The zero-point energy of springs on a graph of six sites and seven bonds

Each site has a position x and a momentum p = −i∂/∂x. Enclose the lowest eigenvalue E₀ of
  (a) 2H = Σ pᵢ² + 4x₁² + 4x₂² + 4x₃² + 4x₄² + 4x₅² + 4x₆² + (x₁ − x₂)² + (x₁ − x₃)² + (x₂ − x₄)² + (x₃ − x₄)² + (x₃ − x₅)² + (x₄ − x₅)² + (x₅ − x₆)²
  (b) 2H = Σ pᵢ² + 3x₁² + 3x₂² + 4x₃² + 4x₄² + 4x₅² + 3x₆² + 2(x₁ − x₂)² + 2(x₁ − x₃)² + 2(x₂ − x₄)² + 2(x₃ − x₄)² + 3(x₃ − x₅)² + 3(x₄ − x₅)² + 3(x₅ − x₆)²
  (c) 2H = Σ pᵢ² + x₁² + x₂² + 4x₃² + 4x₄² + 2x₅² + 2x₆² + 4(x₁ − x₂)² + 3(x₁ − x₃)² + 3(x₂ − x₄)² + 3(x₃ − x₄)² + (x₃ − x₅)² + (x₄ − x₅)² + 3(x₅ − x₆)²

Bounds are rounded outwards (lower ones down, upper ones up), and the rounded matrix W has its diagonal lowered where the proof needs it. Percentages come from the rounded numbers as printed.

(a) The potential is xᵀKx/2, with K = [[6, −1, −1, 0, 0, 0], [−1, 6, 0, −1, 0, 0], [−1, 0, 7, −1, −1, 0], [0, −1, −1, 7, −1, 0], [0, 0, −1, −1, 7, −1], [0, 0, 0, 0, −1, 5]]. Dropping the springs gives E₀ ≥ 6, and a product of Gaussians gives E₀ ≤ ½Σ√Kᵢᵢ = √5/2 + √6 + 3√7/2 ≤ 7.5362. The exact answer is ½ tr √K, so let W be a rounded, symmetric √K. With A = ∇ + Wx and R = K − W², 2H = A†·A + ΣWᵢᵢ + xᵀRx. If R is diagonally dominant then R ⪰ 0, and ½ tr W is a lower bound. The energy of the state exp(−xᵀWx/2) exceeds that by ¼ tr(RW⁻¹), which is at most (tr R)/(4w) if W ⪰ w > 0.

Take W = [[2.4, −0.2, −0.2, 0, 0, 0], [−0.2, 2.4, 0, −0.2, 0, 0], [−0.2, 0, 2.6, −0.2, −0.2, 0], [0, −0.2, −0.2, 2.6, −0.2, 0], [0, 0, −0.2, −0.2, 2.6, −0.2], [0, 0, 0, 0, −0.2, 2.2]].
Then R = [[0.16, −0.04, 0, −0.08, −0.04, 0], [−0.04, 0.16, −0.08, 0, −0.04, 0], [0, −0.08, 0.12, 0, 0, −0.04], [−0.08, 0, 0, 0.12, 0, −0.04], [−0.04, −0.04, 0, 0, 0.12, −0.04], [0, 0, −0.04, −0.04, −0.04, 0.12]], whose diagonal dominates by 0, 0, 0, 0, 0, 0. So E₀ ≥ 7.4. Gershgorin's discs give w = 2, and E₀ ≤ 7.4 + 0.8/(4·2) = 7.5.

Hence 7.4 ≤ E₀ ≤ 7.5, a gap of 6.7% of the upper bound on what the springs add (7.5 − 6 = 1.5). Numerically (uncertified) E₀ ≈ 7.4801, so the lower bound has 80% of the slack.

(b) Now K = [[7, −2, −2, 0, 0, 0], [−2, 7, 0, −2, 0, 0], [−2, 0, 11, −2, −3, 0], [0, −2, −2, 11, −3, 0], [0, 0, −3, −3, 13, −3], [0, 0, 0, 0, −3, 6]]. Without springs, E₀ ≥ 3 + 3√3/2 ≥ 5.5980, and a product of Gaussians gives E₀ ≤ ½Σ√Kᵢᵢ = √6/2 + √7 + √11 + √13/2 ≤ 8.9899.

Take W = [[2.4, −0.4, −0.4, 0, 0, 0], [−0.4, 2.4, 0, −0.4, 0, 0], [−0.4, 0, 3, −0.3, −0.5, 0], [0, −0.4, −0.3, 3, −0.5, 0], [0, 0, −0.5, −0.5, 3.3, −0.5], [0, 0, 0, 0, −0.5, 2.2]].
Then R = [[0.92, −0.08, 0.16, −0.28, −0.2, 0], [−0.08, 0.92, −0.28, 0.16, −0.2, 0], [0.16, −0.28, 1.5, −0.45, 0, −0.25], [−0.28, 0.16, −0.45, 1.5, 0, −0.25], [−0.2, −0.2, 0, 0, 1.36, −0.25], [0, 0, −0.25, −0.25, −0.25, 0.91]], whose diagonal dominates by 0.2, 0.2, 0.36, 0.36, 0.71, 0.16. So E₀ ≥ 8.15. Gershgorin's discs give w = 1.6, and E₀ ≤ 8.15 + 7.11/(4·1.6) = 5927/640 ≤ 9.2610, which does not improve on the earlier upper bound.

Take W = [[2.54, −0.4, −0.36, −0.04, −0.04, 0], [−0.4, 2.54, −0.04, −0.36, −0.04, 0], [−0.36, −0.04, 3.2, −0.34, −0.48, −0.04], [−0.04, −0.36, −0.34, 3.2, −0.48, −0.04], [−0.04, −0.04, −0.48, −0.48, 3.48, −0.52], [0, 0, −0.04, −0.04, −0.52, 2.36]].
Then R = [[0.2556, 0.0016, 0.0176, −0.056, 0.0328, −0.0368], [0.0016, 0.2556, −0.056, 0.0176, 0.0328, −0.0368], [0.0176, −0.056, 0.2812, −0.0848, 0.0064, −0.0408], [−0.056, 0.0176, −0.0848, 0.2812, 0.0064, −0.0408], [0.0328, 0.0328, 0.0064, 0.0064, 0.1552, −0.0016], [−0.0368, −0.0368, −0.0408, −0.0408, −0.0016, 0.1568]], whose diagonal dominates by 0.1108, 0.1108, 0.0756, 0.0756, 0.0752, 0. So E₀ ≥ 8.66. Gershgorin's discs give w = 1.7, and E₀ ≤ 8.66 + 1.3856/(4·1.7) ≤ 8.8638.

Hence 8.66 ≤ E₀ ≤ 8.8638, a gap of 6.2% of the upper bound on what the springs add (8.8638 − 5.598 = 3.2658). Numerically E₀ ≈ 8.7853, so the lower bound has 61% of the slack.

(c) Now K = [[8, −4, −3, 0, 0, 0], [−4, 8, 0, −3, 0, 0], [−3, 0, 11, −3, −1, 0], [0, −3, −3, 11, −1, 0], [0, 0, −1, −1, 7, −3], [0, 0, 0, 0, −3, 5]]. Without springs, E₀ ≥ 3 + √2 ≥ 4.4142, and a product of Gaussians gives E₀ ≤ ½Σ√Kᵢᵢ = 2√2 + √5/2 + √7/2 + √11 ≤ 8.5860.

Keeping only the diagonal and the bonds, take W = [[2.4, −0.8, −0.5, 0, 0, 0], [−0.8, 2.4, 0, −0.5, 0, 0], [−0.5, 0, 3, −0.5, −0.2, 0], [0, −0.5, −0.5, 3, −0.2, 0], [0, 0, −0.2, −0.2, 2.4, −0.6], [0, 0, 0, 0, −0.6, 2]].
Then R = [[1.35, −0.16, −0.3, −0.65, −0.1, 0], [−0.16, 1.35, −0.65, −0.3, −0.1, 0], [−0.3, −0.65, 1.46, −0.04, −0.02, −0.12], [−0.65, −0.3, −0.04, 1.46, −0.02, −0.12], [−0.1, −0.1, −0.02, −0.02, 0.8, −0.36], [0, 0, −0.12, −0.12, −0.36, 0.64]], whose diagonal dominates by 0.14, 0.14, 0.33, 0.33, 0.2, 0.04. So E₀ ≥ 7.6. Gershgorin's discs give w = 1.1, and E₀ ≤ 7.6 + 7.06/(4·1.1) = 405/44 ≤ 9.2046, which does not improve on the earlier upper bound.

Take W = [[2.64, −0.78, −0.54, −0.12, −0.04, 0], [−0.78, 2.64, −0.12, −0.54, −0.04, 0], [−0.54, −0.12, 3.2, −0.48, −0.2, −0.02], [−0.12, −0.54, −0.48, 3.2, −0.2, −0.02], [−0.04, −0.04, −0.2, −0.2, 2.5, −0.64], [0, 0, −0.02, −0.02, −0.64, 2.08]].
Then R = [[0.1144, −0.0128, −0.0056, 0.0124, 0.0424, −0.0388], [−0.0128, 0.1144, 0.0124, −0.0056, 0.0424, −0.0388], [−0.0056, 0.0124, 0.1832, −0.098, 0.0048, −0.032], [0.0124, −0.0056, −0.098, 0.1832, 0.0048, −0.032], [0.0424, 0.0424, 0.0048, 0.0048, 0.2572, −0.0768], [−0.0388, −0.0388, −0.032, −0.032, −0.0768, 0.2632]], whose diagonal dominates by 0.0024, 0.0024, 0.0304, 0.0304, 0.086, 0.0448. So E₀ ≥ 8.13. Gershgorin's discs give w = 1.16, and E₀ ≤ 8.13 + 1.1156/(4·1.16) ≤ 8.3705.

Hence 8.13 ≤ E₀ ≤ 8.3705, a gap of 6.1% of the upper bound on what the springs add (8.3705 − 4.4142 = 3.9563). Numerically E₀ ≈ 8.2394, so the upper bound has 55% of the slack.